The Hartree–Fock weight in IF, from energy moments

IF has a bond of 1.92 Å, with z pointing from I to F. Ĥ is the Coulomb Hamiltonian of 10 electrons (24 more are frozen) in 8 orbitals: 3π⁴ 7σ² 4π⁴ of Hartree–Fock (RHF) in def2-TZVP (whose core potential replaces a further 28 electrons, not counted in the labels), and the span of their 3 most occupied MP2 natural virtuals. Its rounded integrals define a finite-basis problem, not the continuum one. Energies are in mEh, with totals counted from E(RHF) = −396.098 Eh. The Fock levels are 3π −662, 7σ −629, 4π −404, 8σ 262 and 5π 1027. Percentages are uncertified weights of vectors in excitations i → a of the RHF determinant (only the largest are listed).

ψ is the lowest of 326 ¹A₁ states (in C₂v), with energy E₀. Bound w = |⟨Φ|ψ⟩|², for the RHF determinant Φ, from its Lanczos coefficients a_k (diagonal) and b_k, which encode its energy moments, and a sharp floor under the second level. Bounds are rounded outwards. Widths are taken from the printed bounds; other table entries, intermediate steps and diagnostics use unrounded values.

As exceptions, (V/D)², the share of the variance and the share of the slack come from the printed numbers.

The second ¹A₁ level (88% 7σ → 8σ), rounded down, is β = 556. A verified Cholesky factorization of Ĥ − β plus a rank-one term proves that only ψ lies below it (this step needs the whole matrix, and is not timed below). So w is Φ's whole weight below 556. These are the heaviest excitations in ψ, each with the norm V and mean energy D of its part of ĤΦ, and the first-order weight (V/D)² (all uncertified):
excitation | coupling V | energy D | (V/D)² | weight in ψ
7σ² → 8σ² | 159 | 1178 | 0.018 | 0.011
3π 7σ → 8σ 5π | 284 | 2331 | 0.015 | 0.0092
3π² → 5π² | 307 | 2962 | 0.011 | 0.0086
7σ 4π → 8σ 5π | 136 | 1882 | 0.0052 | 0.0032
3π 4π → 5π² | 111 | 2595 | 0.0018 | 0.0011

Their V² make up 98% of the variance, b₁² = 486.74². With a₁ = 0, Cantelli's inequality gives w ≥ 556²/(556² + 486.74²) ≈ 0.566. Next, a₂ = 2931.65, so the Ritz values are 1465.825 ∓ √(1465.825² + 486.74²) = −78.70 and 3010.35. As E₀ is below the first, averaging (Ĥ − 3010.35)² in Φ gives w ≤ (486.74² + 3010.35²)/3089.05² ≈ 0.975 (Gauss). For the other side, the pivots of the Lanczos matrix minus β start from d₁ = −556, with d₂ = 2931.65 − 556 + 486.74²/556 = 2801.8. Closing the chain with a* = β + b₂²/d₂ = 556 + 1026.12²/2801.8 = 931.8 makes β an eigenvalue, with the levels −116, 556 and 3423.4 (Gauss–Radau) and the lowest eigenvector (1, −0.2383, 0.2334). No spectrum with these moments has less weight below β (Chebyshev–Markov–Stieltjes), so w ≥ 1/(1 + 0.2383² + 0.2334²) ≈ 0.899.

Repeating this for 8 steps (0.9 ms to find a_k and b_k), the lowest levels also enclose E₀ (Lehmann, Ritz). The last column uses the uncertified w = 0.96475:
k | a_k | b_k | d_k | a* | E₀ ≥ | E₀ ≤ | w ≥ | w ≤ | width/(1 − w)
1 | 0 | 487 | −556 | 130 | −426.2 | 0 | 0.566 | 1 | 12
2 | 2932 | 1026 | 2802 | 932 | −116.0 | −78.6 | 0.899 | 0.975 | 2.2
3 | 4659 | 2037 | 3727 | 1669 | −91.7 | −84.7 | 0.951 | 0.970 | 0.54
4 | 4191 | 2204 | 2522 | 2482 | −88.8 | −86.4 | 0.9597 | 0.9668 | 0.20
5 | 5228 | 1546 | 2746 | 1427 | −87.58 | −87.13 | 0.9635 | 0.9653 | 0.051
6 | 3881 | 1815 | 2454 | 1898 | −87.37 | −87.25 | 0.96440 | 0.96495 | 0.016
7 | 3961 | 1169 | 2063 | 1218 | −87.309 | −87.288 | 0.96469 | 0.96481 | 0.0034
8 | 3301 | 1920 | 2083 | 2326 | −87.3008 | −87.2944 | 0.964736 | 0.964775 | 0.0011

At k = 3, 72% of the slack is in the lower bound, whose spectrum puts 0.022 at 556. The true second level has 0.00025, and the heaviest excited levels have 0.0030 at 1174 (68% 3π² → 8σ²), 0.0039 at 2122 (52% 3π 7σ → 8σ 5π) and 0.013 at 2954 (54% 3π² → 5π²), uncertified. Lowering β to 234 or 41 would leave w ≥ 0.913 or 0.721. Knowing E₀ = −87.30 would give Eckart's w ≥ 556/643.30 ≈ 0.864, and Gordon's w ≤ 1/(1 + (87.30/486.74)²) ≈ 0.969, and then [0.9562, 0.9662] at k = 2, [0.9626, 0.9651] at k = 3 and [0.96407, 0.96485] at k = 4.

Varying I–F, with new orbitals each time:
I–F | b₁ | a₂ | b₂ | β | w ≥ (Cantelli) | w at k = 2 | w later | heaviest excitation
1.70 Å | 440 | 2964 | 941 | 642 | 0.680 | [0.934, 0.980] | [0.9703, 0.9741] at k = 4 | 0.79% 3π² → 5π²
1.92 Å | 487 | 2932 | 1026 | 556 | 0.566 | [0.899, 0.975] | [0.9635, 0.9653] at k = 5 | 1.1% 7σ² → 8σ²
2.20 Å | 509 | 2834 | 1116 | 389 | 0.369 | [0.818, 0.971] | [0.9480, 0.9509] at k = 6 | 2.3% 7σ² → 8σ²
2.60 Å | 513 | 2752 | 1200 | 145 | 0.073 | [0.518, 0.969] | [0.9053, 0.9093] at k = 9 | 6.1% 7σ² → 8σ²
3.10 Å | 508 | 2721 | 1263 | −38 | none | [0.037, 0.969] | [0.7762, 0.7810] at k = 13 | 15% 7σ² → 8σ²

So w falls at each step from 1.70 Å to 3.10 Å.